Lehmann's bounds on three ¹A₁g levels of H₆⁴⁺ (regular octahedron, R = 2 bohr)

Two electrons move in the continuum around fixed nuclei: H(1) and H(2) are the poles of a regular octahedron with every edge R, and H(3), H(4), H(5) and H(6) go round its equator, where R = 2. In atomic units Ĥ = h₁ + h₂ + 1/r₁₂, with h = −∇²/2 − 1/r_H(1) − 1/r_H(2) − 1/r_H(3) − 1/r_H(4) − 1/r_H(5) − 1/r_H(6). Energies omit the nuclear repulsion, 12·1/2 + 3·1/2.828 ≈ 7.061. The point group is Oh, with H(1) at (0, 1.41, 0) and the others placed by symmetry. In the sector ¹A₁g (totally symmetric), the levels are E₀ ≤ E₁ ≤ …, with each multiplet counted once. Enclose the lowest few together.

Energy bounds are rounded outwards (lower ones and ρ down, upper ones up), and certified gaps are rounded up. Heights above E₀ and their percentages come from the printed bounds.

The states of h below −0.92 are counted by the eigenvalues above 1 of its Birman–Schwinger kernel. Expanding that in 1224 Sturmians, with a bound on the rest, shows that eigenvalue number 27 is at most 0.946, so there are only 26: 3×a₁g + 3×t₁u + 2×eg + 2×t₂g + t₂u + a₂u. Gaussian orbitals |i⟩ approximate those, and a₁g + t₂g more, marked °, allow for correlation. Bounds on their residuals prove h ≥ Σ eᵢ|i⟩⟨i| − 0.92(1 − P), where P projects on all 30. These are the main ones used below, with their radius about the centre of charge and their e:

orbital | √⟨r²⟩ | e
1a₁g | 1.37 | −3.387
1t₁u | 1.74 | −2.611
1eg | 2.04 | −2.000
2a₁g | 2.58 | −1.770
2t₁u | 3.4 | −1.355
3a₁g | 4.4 | −1.062
4a₁g° | 3.4 | −0.553

Without repulsion a configuration has its bare energy, the sum of its e. A state with an electron outside P is only known to lie above −3.387 − 0.92 = −4.307, a ceiling on every bound from these orbitals. Bazley's projection restores part of the repulsion: by Cauchy–Schwarz, 1/r₁₂ is at least the operator that is (Q r₁₂ Q)⁻¹ on a set Q of configurations and 0 elsewhere, so that replacement lowers every level.

Alone in Q, a configuration is lifted by 1/⟨r₁₂⟩, which is less than its true ⟨1/r₁₂⟩, while the others stay at their bare energies. The lowest few are:

sector | configuration | bare | ⟨r₁₂⟩ | bare + 1/⟨r₁₂⟩ | ⟨1/r₁₂⟩
¹A₁g | (1a₁g)² | −3.387 − 3.387 = −6.774 | 1.792 | −6.22 | 0.707
¹A₁g | (1t₁u)² | −2.611 − 2.611 = −5.222 | 2.180 | −4.76 | 0.682
¹A₁g | 1a₁g 2a₁g | −3.387 − 1.770 = −5.157 | 2.646 | −4.78 | 0.540
¹A₁g | 1a₁g 3a₁g | −3.387 − 1.062 = −4.449 | 4.269 | −4.21 | 0.334
¹A₁g | (1eg)² | −2.000 − 2.000 = −4.000 | 2.615 | −3.62 | 0.559
¹A₁g | 1t₁u 2t₁u | −2.611 − 1.355 = −3.966 | 3.410 | −3.67 | 0.438
¹A₁g | 1a₁g 4a₁g° | −3.387 − 0.553 = −3.940 | 3.134 | −3.62 | 0.541

That projection supplies a ρ ≤ Eₙ. Take the lowest n Ritz functions ψ of K correlated Gaussians, with upper bounds λ and residuals r = (Ĥ − λ)ψ. If their matrix of (Ĥ − x)(Ĥ − ρ) has k negative eigenvalues, then at least k levels lie between x and ρ, so Eₙ₋ₖ > x. That is Lehmann's bound. Even with half its kinetic energy, h is certified to stay above −3.9. So with T the electrons' kinetic energy and any s > 0, Ĥ + c ≥ (T + s)/2 for c = 7.8 + s/2. Dividing the product by Ĥ + c gives a weighted bound, in which (ρ + c)μ takes the place of ‖r‖² when x is near λ, for a certified μ ≥ 2⟨r|(T + s)⁻¹|r⟩. For comparison, "one by one" estimates the gap from applying that to single functions from the top down, each taking as its ρ the better of the result for the level above and Bazley's bound on it.

¹A₁g has 4·5/2 (a₁g⊗a₁g) + 3·4/2 (t₁u⊗t₁u) + 2·3/2 (eg⊗eg) + 3·4/2 (t₂g⊗t₂g) + 1·2/2 (t₂u⊗t₂u) + 1·2/2 (a₂u⊗a₂u) = 27 configurations. With Q made from the lowest orbitals:

orbitals | size of Q | E₀ ≥ | E₁ ≥ | E₂ ≥ | E₃ ≥
1 | 1 | −6.217 | −5.222 | −5.157 | −4.449
4 | 2 | −6.189 | −5.157 | −4.715 | −4.449
6 | 3 | −6.186 | −5.157 | −4.694 | −4.449
7 | 5 | −6.169 | −4.766 | −4.666 | −4.449
13 | 8 | −6.165 | −4.748 | −4.653 | −4.449
21 | 14 | −6.164 | −4.747 | −4.649 | −4.449
26 | 20 | −6.160 | −4.735 | −4.642 | ceiling
27 | 24 | −6.154 | −4.723 | −4.637 | ceiling
30 | 27 | −6.153 | −4.722 | −4.632 | ceiling

Take n = 3, ρ = −4.307, s = 1 and c = 8.3. In brackets is each Ritz value's gap to its weighted lower bound, with both rounded outwards:

K | λ₀ | λ₁ | λ₂ | seconds
3 | −6.071 (0.264) | −4.624 (1.595) | −4.515 (1.257) | 1.3
6 | −6.107 (0.122) | −4.666 (0.719) | −4.564 (0.477) | 3.3
12 | −6.127 (0.019) | −4.676 (0.202) | −4.589 (0.192) | 7.9
24 | −6.1307 (0.0037) | −4.684 (0.018) | −4.594 (0.047) | 27
48 | −6.13127 (0.00037) | −4.6853 (0.0028) | −4.5959 (0.0050) | 90

At K = 48, the certified gaps compare with the estimates from the matrix's diagonal alone:

level | ‖r‖²/(ρ − λ) | unweighted gap | μ(ρ + c)/(ρ − λ) | weighted gap | one by one
E₀ | 0.100/1.82427 ≈ 0.055 | 0.056 | 0.000166·3.993/1.82427 ≈ 0.00036 | 0.00037 | 0.00042
E₁ | 0.0575/0.3783 ≈ 0.15 | 0.33 | 0.000252·3.993/0.3783 ≈ 0.0027 | 0.0028 | 0.011
E₂ | 0.116/0.2889 ≈ 0.40 | 0.24 | 0.000352·3.993/0.2889 ≈ 0.0049 | 0.0050 | 0.0049

level | leading configurations (uncertified) | best enclosure | height above E₀
E₀ | (1a₁g)² 96% | [−6.13164, −6.13127] | —
E₁ | 1a₁g 2a₁g 88%, 1a₁g 3a₁g 6% | [−4.6881, −4.6853] | [1.44317, 1.44634] (±0.11%)
E₂ | (1t₁u)² 90% | [−4.6009, −4.5959] | [1.53037, 1.53574] (±0.18%)